Is there a gap in a chain of 4 species with biased exchange?

Each site of an infinite chain has the states |0⟩, |1⟩, |2⟩, |3⟩, and H = Σhᵢ, where hᵢ acts on 2 consecutive sites as P₁ + P₂ + P₃ + 3P₄ + 3P₅ + (1/2)P₆, with orthogonal projectors on
P₁: |01⟩ − 2|10⟩
P₂: |02⟩ − 3|20⟩
P₃: |03⟩ − 4|30⟩
P₄: |13⟩ − 3|31⟩
P₅: |23⟩ − 2|32⟩
P₆: the span of |11⟩, |33⟩
Bound Δ, the infimum of the positive spectrum over all finite defects and domain walls between zero-energy states.

All bounds are rounded outwards (lower ones down, upper ones up). The percentage width comes from the printed bounds, as does the percentage after “at least”, which is rounded down.

The moves conserve the counts N(1), N(2) and N(3). Up to period 3, the repeating patterns on which no term acts are 0, 2, 12 and 122.

Upper bounds. H maps a finite defect in such patterns only to other shapes and positions of it, and any positive level among these is at least Δ (z is the Bloch phase per step, tried at ±1). A search of hundreds of defects for low levels gave these examples:
- …000 3 000… only hops, in steps of 1. On it 17H = 17 − 4z − 4z⁻¹. At z = 1 this is 9/17.
- …000 2 000… only hops, in steps of 1. On it 10H = 10 − 3z − 3z⁻¹. At z = 1 this is 2/5.
- …000 1 000… only hops, in steps of 1. On it 5H = 5 − 2z − 2z⁻¹. At z = 1 this is 1/5.

On 3 sites, h₁+h₂ splits the strings on which it acts into connected classes. Those with the lowest nonzero levels are:
001 010 100: [[1,−2,0], [−2,5,−2], [0,−2,4]]/5, eigenvalues 0, 3/5, 7/5
002 020 200 (and 1 more with this spectrum): [[1,−3,0], [−3,10,−3], [0,−3,9]]/10, eigenvalues 0, 7/10, 13/10
011 101 110: [[7,−4,0], [−4,10,−4], [0,−4,13]]/10, characteristic polynomial (x − 1)(100x² − 200x + 59), eigenvalues (10 − √41)/10, 1, (10 + √41)/10
012 102 120: [[2,−4,0], [−4,9,−3], [0,−3,9]]/10, characteristic polynomial x(25x² − 50x + 23), eigenvalues 0, (5 − √2)/5, (5 + √2)/5
021 201 210: [[1,−3,0], [−3,11,−4], [0,−4,8]]/10, characteristic polynomial x(50x² − 100x + 41), eigenvalues 0, (10 − 3√2)/10, (10 + 3√2)/10
033 303 330: [[19,−8,0], [−8,34,−8], [0,−8,49]]/34, characteristic polynomial (x − 1)(1156x² − 2312x + 803), eigenvalues (34 − √353)/34, 1, (34 + √353)/34
112 (and 1 more with this spectrum): 1/2
113 131 311 (and 1 more with this spectrum): [[8,−9,0], [−9,30,−9], [0,−9,32]]/10, characteristic polynomial 50x³ − 350x² + 647x − 222, eigenvalues 0.442, 2.44, 4.12
233 323 332: [[11,−12,0], [−12,30,−12], [0,−12,29]]/10, characteristic polynomial 100x³ − 700x² + 1231x − 381, eigenvalues 0.392, 2.21, 4.40

A short certificate, checked exactly, is M = {h₁,h₂} + ΣᵢΣ_P aᵢ(P) g(P) Pᵢ ≥ 0, where h = Σg(P) P:
projector | g | a₁, a₂ | g − Σa
P₁, P₃ | 1 | 0.4, 0.41 | 0.19
P₂ | 1 | 0.5, 0.31 | 0.19
P₄ | 3 | 0.75, 2.06 | 0.19
P₅ | 3 | 1.6, 1.21 | 0.19
P₆ | 1/2 | 0.07, 0.24 | 0.19
The anticommutators have total weight 1 at distance 1, as in H², and farther terms commute and have products ≥ 0. So the translates of M add up to at most H² − 0.19H, and Δ ≥ 0.19.

Lower bounds. Let εₘ be the least nonzero level of m consecutive terms with open ends. Terms more than 1 apart commute, so their products are ≥ 0, and ‖h‖ ≤ 3. Squaring the block and adding its translates, as Knabe did, then gives Δ ≥ (mεₘ − 3)/(m − 1), which no length below makes positive. More flexibly, a semidefinite program makes Σᵢⱼhᵢhⱼ/(m − |i − j|) − γΣhᵢ/m + Y⊗1 − 1⊗Y ≥ 0 on the block, where Y acts on the excited states of m − 1 terms, within each class of strings that they connect. Over all translates Y cancels and only distant products are missing, so H² ≥ γH and Δ ≥ γ.
m | largest matrix | εₘ ≥ | in the class of | unknowns in Y | γ | seconds
2 | 6 | 0.3596 | 011 | 7 | 0.199999 | 0.07
3 | 12 | 0.3014 | 0011 | – | not run | 0.04
4 | 30 | 0.2711 | 00011 | – | not run | 0.1
5 | 90 | 0.2532 | 000011 | – | not run | 0.3

What mattered at m = 2. Each version of that inequality is limited by a worst block state (uncertified), whose products at distance 0, 1, … add up to about the best γ, in units of its energy. With Y = 0 it has 36, 64% of its energy on successive terms, whereas Y forces equal shares.
version | % of its energy in the leading parts of h | products by distance | γ
Y = 0 | P₆: 75, P₁: 25 | 0.624, −0.503 | 0.121
full | P₁: 100 | 1.000, −0.800 | 0.199999

So 0.199999 ≤ Δ ≤ 1/5, a width of under 0.001% of the upper bound. The level ε₅ exceeds Δ by at least 26%.